Three lower bounds compared for a particle on the 4-sphere

(a) A particle on the unit 4-sphere has H = −∇² + V with V = 2 cos²θ − cos³θ (ħ²/2m = 1), where θ is the angle from a pole. E₀ is its lowest energy. Bound E₀ by a solvable potential, by a factorization and by Temple's inequality.
(b) As in (a), with V = 2 cos²θ − 2 cos³θ.

Bounds are rounded outwards (lower ones down, upper ones up), and energy variances are rounded up. Gaps, percentages and ratios of misses come from the rounded numbers as printed.

(a) The ground state has no node, so work among functions of θ alone. Here ∇²ψ = ψ″ + 3ψ′ cot θ, with weight sin³θ. With c = cos θ ∈ [−1, 1], V = 2c² − c³.

Without V, level n is n(n + 3). Since
  V = 2c² − c³ = c²(2 − c) ≥ 0
min–max gives E₀ ≥ 0.

For real W(θ), integrating ‖ψ′ + Wψ‖² by parts gives H = A†A + U, with A = d/dθ + W and U = V + div W − W², where div W = W′ + 3W cot θ. As A†A ≥ 0, E₀ ≥ inf U, and a number lies under U if the difference can be written with no negative term. With W = (bc² + ac) sin θ, U = b²c⁶ + 2abc⁵ + (a² − b²)c⁴ + (−2ab + 6b − 1)c³ + (−a² + 5a + 2)c² − 2bc − a, and inf U is largest near a = −0.290 and b = 0.106. For W = (c²/6 − c/3) sin θ,
  div W = c³ − 5c²/3 − c/3 + 1/3 and W² = −c⁶/36 + c⁵/9 − c⁴/12 − c³/9 + c²/9
  U = c⁶/36 − c⁵/9 + c⁴/12 + c³/9 + 2c²/9 − c/3 + 1/3
  U − 7/30 = (c − 1/2)²[(1/36)c²(c − 3/2)² + (c + 1)(7/36 − 5c/72) + 5/36] + (1/64)(c − 1)² + 1/960 ≥ 0
so E₀ ≥ 7/30 > 0.23333.

Let E₁ be the next level in this sector. Without V, level n is n(n + 3). Since
  V = 2c² − c³ = c²(2 − c) ≥ 0
min–max gives E₁ ≥ 4. If E₁ ≥ ρ, then (H − E₀)(H − ρ) ≥ 0, so a state of mean energy η < ρ and variance σ² gives Temple's bounds η − σ²/(ρ − η) ≤ E₀ ≤ η.

For ψ = 1 + c/10 − c²/5, Hψ = c⁵/5 − c⁴/2 − 4c³/5 + 2c/5 + 2/5. Averaging over the normalized measure, ⟨cⁿ⁺²⟩/⟨cⁿ⟩ = (n + 1)/(n + 5) and odd moments vanish, so ⟨c²⟩ = 1/5, ⟨c⁴⟩ = 3/35, ⟨c⁶⟩ = 1/21, ⟨c⁸⟩ = 1/33 and ⟨c¹⁰⟩ = 3/143. Then
  ‖ψ‖² = ⟨c⁴/25 − c³/25 − 39c²/100 + c/5 + 1⟩ = 3/875 − 39/500 + 1 = 3239/3500
  (ψ, Hψ) = ⟨−c⁷/25 + 3c⁶/25 + 31c⁵/100 − 29c⁴/50 − 22c³/25 − c²/25 + 11c/25 + 2/5⟩ = 1/175 − 87/1750 − 1/125 + 2/5 = 87/250
  ‖Hψ‖² = ⟨c¹⁰/25 − c⁹/5 − 7c⁸/100 + 4c⁷/5 + 4c⁶/5 − 6c⁵/25 − 26c⁴/25 − 16c³/25 + 4c²/25 + 8c/25 + 4/25⟩ = 3/3575 − 7/3300 + 4/105 − 78/875 + 4/125 + 4/25 = 1271/9100
so η = (87/250)/(3239/3500) = 1218/3239 and σ² = (1271/9100)/(3239/3500) − (1218/3239)² < 0.00952. Thus E₀ ≥ 1218/3239 − 0.00952/(4 − 1218/3239) > 0.37341.

So 0.37341 ≤ E₀ ≤ 0.37605, a gap of 0.70% of the zero-point energy. Numerically (uncertified) E₀ ≈ 0.375233. On the same scale the lower bounds 0.00000, 0.23333 and 0.37341 miss it by 100%, 38% and 0.49%, and the upper by 0.22%. Here Temple's inequality comes 0.141903/0.001823 ≈ 78 times closer than the factorization.

(b) With c = cos θ ∈ [−1, 1], V = 2c² − 2c³.

Without V, level n is n(n + 3). Since
  V = 2c² − 2c³ = 2c²(1 − c) ≥ 0
min–max gives E₀ ≥ 0.

With W = (bc² + ac) sin θ, U = b²c⁶ + 2abc⁵ + (a² − b²)c⁴ + (−2ab + 6b − 2)c³ + (−a² + 5a + 2)c² − 2bc − a, and inf U is largest near a = −0.198 and b = 0.231. For W = (3c²/10 − c/5) sin θ,
  div W = 9c³/5 − c² − 3c/5 + 1/5 and W² = −9c⁶/100 + 3c⁵/25 + c⁴/20 − 3c³/25 + c²/25
  U = 9c⁶/100 − 3c⁵/25 − c⁴/20 − 2c³/25 + 24c²/25 − 3c/5 + 1/5
  U − 1/10 = (9/100)c⁴(c − 2/3)² + (c − 1/3)²[(1 − c)(9c/100 + 23/100) + 97/150] + 7/2700 ≥ 0
so E₀ ≥ 1/10 = 0.1.

Without V, level n is n(n + 3). Since
  V = 2c² − 2c³ = 2c²(1 − c) ≥ 0
min–max gives E₁ ≥ 4.

For ψ = 1 + c/6 − c²/6, Hψ = c⁵/3 − 2c⁴/3 − 5c³/3 + c²/3 + 2c/3 + 1/3. Averaging over the normalized measure, ⟨cⁿ⁺²⟩/⟨cⁿ⟩ = (n + 1)/(n + 5) and odd moments vanish, so ⟨c²⟩ = 1/5, ⟨c⁴⟩ = 3/35, ⟨c⁶⟩ = 1/21, ⟨c⁸⟩ = 1/33 and ⟨c¹⁰⟩ = 3/143. Then
  ‖ψ‖² = ⟨c⁴/36 − c³/18 − 11c²/36 + c/3 + 1⟩ = 1/420 − 11/180 + 1 = 593/630
  (ψ, Hψ) = ⟨−c⁷/18 + c⁶/6 + c⁵/2 − c⁴ − 31c³/18 + 7c²/18 + 13c/18 + 1/3⟩ = 1/126 − 3/35 + 7/90 + 1/3 = 1/3
  ‖Hψ‖² = ⟨c¹⁰/9 − 4c⁹/9 − 2c⁸/3 + 22c⁷/9 + 25c⁶/9 − 16c⁵/9 − 23c⁴/9 − 2c³/3 + 2c²/3 + 4c/9 + 1/9⟩ = 1/429 − 2/99 + 25/189 − 23/105 + 2/15 + 1/9 = 18892/135135
so η = (1/3)/(593/630) = 210/593 and σ² = (18892/135135)/(593/630) − (210/593)² < 0.0232. Thus E₀ ≥ 210/593 − 0.0232/(4 − 210/593) > 0.3477.

So 0.3477 ≤ E₀ ≤ 0.3542, a gap of 1.8% of the zero-point energy. Numerically (uncertified) E₀ ≈ 0.35287. On the same scale the lower bounds 0.0000, 0.1000 and 0.3477 miss it by 100%, 72% and 1.5%, and the upper by 0.38%. Here Temple's inequality comes 0.25287/0.00517 ≈ 49 times closer than the factorization.